Ring puckering of 1-pyrazoline

Let x measure the puckering of the five-membered ring in 1-pyrazoline (SMILES C1CN=NC1), as mass-weighted distance from planarity along a relaxed path, in units of 1.6 √u Å. In cm⁻¹, on the whole line,

H = −6.59 d²/dx² + V, V = −430.7x² + 306.4x⁴.

V was fitted to MP2/def2-TZVP energies for |x| ≤ 1.4 (rms error 2 cm⁻¹); the rounded numbers define H. Bound the lowest even and odd levels, E₀ and E₁, and their difference δ. All claims are about this model, not about experiment.

Bounds, including derived ones and any figure marked "at most", are rounded outwards (lower ones down, upper ones up). Widths, ratios and the percentage come from the printed numbers.

V has minima of −151.36 at x = ±0.838, with harmonic quantum 150.7. A tangent to V as a function of x² is an oscillator that lies under it:

V ≈ −153.59 + 3.1624x² + 306.4(x² − 0.708)².

Dropping the last term gives E₀ ≥ −149.1, from −153.59 + √(6.59·3.1624). That falls short of the best upper bound below by 97% of the zero-point energy, 67.91. The tangent at x² = 0.75 gives E₁ ≥ −131.0, from −172.35 + 3√(6.59·28.9).

Bazley and Fox keep part of what was dropped: R² ≥ RPR for any projector P. For that take

V = −2071.264 + 1162.58x² + 306.4(x² − 2.6)².

Its oscillator has states |n⟩ at −2071.264 + 87.5294(2n + 1), and R = x² − 2.6 has ⟨n|R|n⟩ = 0.03764(2n + 1) − 2.6 and ⟨n + 2|R|n⟩ = 0.03764√((n + 1)(n + 2)). The rest of V is 306.4R². With P on the first N states of a given parity, only finitely many levels move. For N = 1, R|0⟩ = −2.562|0⟩ + 0.05324|2⟩, so the even block is

[28.0, −41.8; −41.8, −1632.7],

with lowest eigenvalue at least −1634; the first unmoved even level is −1283. The smaller of the two bounds E₀, and is still below the tangent bound. Upper ends in the table are Ritz values in the same N + 1 states.

N | E₀ | E₁ | δ | width/final δ | time
1 | [−1634, −10] | [−1460, 5] | [−1450, 1639] | 870 | 7 ms
2 | [−1285, −40] | [−1111, −40] | [−1071, 1245] | 660 | 8 ms
4 | [−593, −77] | [−422, −76] | [−345, 517] | 240 | 10 ms
6 | [−83.66, −83.39] | [−79.945, −79.907] | [3.44, 3.76] | 0.091 | 10 ms
8 | [−83.4581, −83.4509] | [−79.9191, −79.9171] | [3.5318, 3.5410] | 0.0026 | 10 ms
10 | [−83.451296, −83.451280] | [−79.917337, −79.917324] | [3.533943, 3.533972] | 8.2×10⁻⁶ | 10 ms

The two brackets separate at N = 6. At N = 4 the lower bound on E₀ is off by at most 510 and the upper one by at most 6.5. The last row also gives E₂ in [13.482026, 13.482063] and E₃ in [58.43590, 58.43602]. Since E₀ < V(0) = 0, the ground state of 1-pyrazoline dips at planarity; the higher eigenvalues of the last row's matrices show that exactly 2 levels lie below the barrier. The splitting is 105.94 to 105.95 GHz. E₃ − E₂ is 13 times δ. The semiclassical estimate 150.7·exp(−2.373)/√(eπ) = 4.81, with the barrier integral at the harmonic level, is 1.36 times δ.

With the same V and other masses, and R chosen afresh for each:

change | kinetic coefficient | N | E₀ | δ | lower end/3.533943
D for H throughout | 4.23 | 10 | [−94.9230, −94.9228] | [0.89483, 0.89492] | 0.253
T for H throughout | 3.15 | 12 | [−101.943, −101.942] | [0.29678, 0.29680] | 0.0840

Gaps and ratios use the printed bounds unless stated. Intermediate decimals and uncertified values are each rounded from full precision. The final bounds are the row N = 10, and the worked block is the row N = 1.